Bose–Bose mixture on the triangular lattice at filling 1/2 + 1/4

Each site of the infinite triangular lattice holds any number of bosons a and b, with n = n_a + n_b. A site has 6 neighbours.
H = −Σ_⟨ij⟩ K_ij + Σ u_i, with K_ij = a_i†a_j + b_i†b_j + h.c. and u = 20n_a(n_a − 1) + 20n_b(n_b − 1) + 80n_a n_b.
Bound e, the lowest energy per site at mean density ⟨n_a⟩ = 1/2 and ⟨n_b⟩ = 1/4.

Bounds and percentage ranges are rounded outwards (lower ends down, upper ends up). Gaps and other percentages come from the printed numbers.

Anderson's bound writes H as a sum of overlapping cluster Hamiltonians h, each at least its lowest level. A chemical potential handles the density: replacing u by v = u − 2.68n shifts e by −2.01. Each h conserves N = Σ n, so small N can be diagonalized (levels at or near the minimum are rounded down, to certified floors). For the tail of large N, h is bounded by a sum of one-site floors, since ±K_ij ≤ n_i + n_j, and minimizing over the composition gives u ≥ 20n² − 20n.
A bond has h = −K₁₂ + (1/6)(v₁ + v₂). On |a, b⟩, |ab, 0⟩ (symmetrized) it is [−67/75, −2; −2, 12.44]. For N = 0…2 the lowest levels, with their (N_a, N_b), are 0, −1.4467 (1, 0), −1.4474 (2, 0). For whole n the floor is (10/3)n² − 4.78n ≥ 5n − 967/150 on each end, so h ≥ 5N − 967/75, which is at least 2.1066 from N = 3 on. So e ≥ 2.01 + 3 × (−1.4474) ≥ −2.333.

For the star of bonds around a site, let h be 0.51u − 1.47n at the centre, plus the mean of 0.49u − 1.38n − 3K over its 6 neighbours. For N = 0…8 the lowest levels, with their (N_a, N_b), are 0, −2.223 (1, 0), −2.941 (2, 0), −3.446 (3, 0), −3.789 (4, 0), −3.9743 (5, 0), −3.9746 (6, 0), −3.673 (7, 0), −1.31 (8, 0). For whole n the floor is 10.2n² − 14.67n ≥ 2.5n − 6.97 on the centre and (49/30)n² − (709/300)n ≥ 2.5n − 3.23 on each of 6 tips, so h ≥ 2.5N − 26.35, which is at least −3.85 from N = 9 on. The stars add up to H with u replaced by u − 2.85n, so e ≥ 2.1375 − 3.9746 ≥ −1.838.

Trial states bound e from above. The best Gutzwiller product of one-site states that was found without phase separation has probabilities P(0), P(1), … ≈ 0.257, 0.737, 0.006, <0.001, … with |⟨a⟩| = 0.44 and |⟨b⟩| = 0.30. From its unrounded amplitudes, on-site energy 0.303 and hopping −1.674 give e ≤ −1.371. Products of clusters of 2 sites, holding 1/6 of the bonds, give −1.389. Those of 3 sites, holding 1/3 of the bonds, give −1.411. Those of 4 sites, holding 5/12 of the bonds, give −1.422. Separating the species, each at density 3/4, in a cluster product, gives 2/3 × (−1.516) + 1/3 × (−1.516), or e ≤ −1.516.

In the table, a cluster's bonds first have equal weights within a class, each with its share of its ends. Then each u, n_a, n_b and bond gets its own weight. The chemical potential is optimized for every entry. Sectors up to the listed N are certified one by one, on symmetric states, which hold the lowest level by Perron–Frobenius. Gaps from the reweighted bounds to −1.516 are relative to T = 1.96, the size of the hopping energy in the phase-separated state.
clusters | sites | N ≤ | states in the largest sector | e ≥ (equal) | e ≥ (reweighted) | gap | seconds
bonds | 2 | 18 | 50 | −2.331 | −2.331 | 42% | 0.6
pairs of adjacent bonds | 3 | 6 | 52 | −2.198 | −2.197 | 35% | 0.2
triangles | 3 | 6 | 19 | −2.146 | −2.146 | 32% | 0.08
two triangles on one bond | 4 | 7 | 202 | −2.111 | −2.106 | 30% | 0.7
stars | 7 | 11 | 2436 | −1.838 | −1.837 | 16% | 3

For the stars, leaving the weights of n or of u unoptimized gives −1.838 or −1.838. With all weights free, also making equivalent sites agree on every P(n) up to n = 4 adds nothing visible. At the reweighted optimum (−1.837) the 7-site cluster has N = 5 and 6 with weights 0.75 and 0.25. Thus −1.837 ≤ e ≤ −1.516, and the Gutzwiller bound is too high by 7.3% to 24% of T.

With the hopping scaled by s, using reweighted two triangles on one bond:
s | e ≥ | Gutzwiller e ≤
1/4 | −0.415 | −0.294
1/2 | −0.906 | −0.617
3/4 | −1.472 | −0.974
5/4 | −2.804 | −1.813
3/2 | −3.556 | −2.306
2 | −5.200 | −3.450
As e is concave in s, the true hopping energy at s = 1 is at least (−5.2 + 1.516)/1 = −3.684 and at most (−1.516 + 0.415)/0.75 = −1.468.